Ground state of 14 particles with the Riesz repulsion 1/r² in a hard-walled disc

14 identical classical particles are confined to the disc ρ ≤ 1 in 2 dimensions. Each of the 91 pairs adds v = 1/r², with r the straight-line distance. Enclose the lowest energy E₀ over all configurations.

Bounds, including the cost of any other n, are rounded outwards (lower ones down, upper ones up). Gaps come from the printed bounds.

The tangent in r² at r = 1.47 gives v ≥ 0.92554 − 0.21416r² (rounded outwards). All points lie in a ball of squared radius 1, so Σ_pairs r² ≤ 196, and E₀ ≥ 42.2. A regular 14-gon at ρ = 1 has the distances 0.445, 0.868, 1.247, 1.564, 1.802, 1.95, 2. Unrounded, they give v = 5.05, 1.33, 0.643, 0.409, 0.308, 0.263, 0.250, so E₀ ≤ 113.8.

The best of 600 numerical descents (one mirror line), with its particles grouped by ρ, and with distances and energies from the unrounded positions:
particles | ρ | azimuths φ (°) | nearest r | Σv within
3 | 0.386 | 109 229 349 | 0.61 to 0.63 | 6.703
11 | 1 | 0 33 65 98 131 163 196 229 262 294 326 | 0.55 to 0.57 | 55.029
Pairs between rows add 38.729. The total, verified and rounded up, gives E₀ ≤ 100.461.

Let K(x, x′) = Σ_m K_m(ρ, ρ′) cos m(φ − φ′). If each K_m is a positive semidefinite form in a few functions of ρ, then Σ_ij K, with i = j included, is a sum of squares. Subtracting it and sharing the one-body terms among the pairs gives E₀ ≥ 91 min [v − 2K(x, x′) + W(x) + W(x′)] with W = −K(x, x)/13. With functions adapted to the trial configuration above, a semidefinite program picks K at sampled positions, and the minimum is then bounded rigorously on small cells that cover all positions. Its dual, the relaxed optimum, is a pair distribution that no configuration need have. The table gives its (uncertified) particle count and mean ρ in zones cut midway between the rows above. Gaps are relative to 14a|v′(a)| = 89.9, with a = 0.558 the median nearest distance.
functions for m = 0, 1, … | relaxed optimum | lower bound | gap | seconds
3 1 1 1 | 0.01 at 0.31, 13.99 at 1 | 72.3 | 31% | 4.3
4 2 2 1 1 1 | 1 at ≈0, 13 at 1 | 89.9 | 12% | 3.9
5 3 3 2 2 2 1 1 1 | 2.22 at 0.33, 11.78 at 1 | 99.518 | 1.0% | 5.2
7 5 4 4 4 3 3 2 2 1 1 1 1 | 2.57 at 0.36, 11.43 at 1 | 100.199 | 0.29% | 6.1
8 7 6 6 6 5 5 4 4 3 3 2 2 2 2 1 1 1 1 | 2.54 at 0.36, 11.46 at 1 | 100.237 | 0.25% | 8.8

A harmonic costs nothing on a thin ring where its own sum vanishes. On the trial's largest row, the unrounded angles give Σ_ij cos m(φ − φ′) = 2×10⁻⁷, 2×10⁻⁵, 0.02, 5×10⁻⁹, 0.0007, 0.0006, 1×10⁻⁷, 0.14, 0.0003, 3×10⁻⁵, 120.47, 2×10⁻⁵, 0.0008, 0.43 for m = 1 to 14. Of the best kernel's gap of 0.224 (with shares from unrounded values), 34% is the trial's Σ_ij K, led by m = 0 (24%), m = 3 (6%) and m = 8 (3%). Passing from sampled positions to whole cells loses 9%, and the rest is pairs above the minimum.

The number n of particles with ρ < 0.6875 is 3 in the trial and 2.54 in the best kernel's relaxed optimum. Once n is fixed, pairs with two, one or no particles there can have separate minima. For n = 3 a new kernel gives 3 × 1.217806 + 33 × 1.14478 + 55 × 1.072446 ≥ 100.415. One more kernel is made for n = 0 to 2 together and one for n = 4 to 14 together (33 s in all), and each n takes the best bound from any kernel, the earlier ones included:
n | E, at least
0 | 103.058
1 | 102.645
2 | 100.594
3 | 100.415
4 | 103.579
5 | 107.647
6 to 14 | 111.688
Every ground state thus has n = 3, and any other n costs at least 0.13 more. In all, 100.415 ≤ E₀ ≤ 100.461, a gap of 0.051% against the tangent's 65%.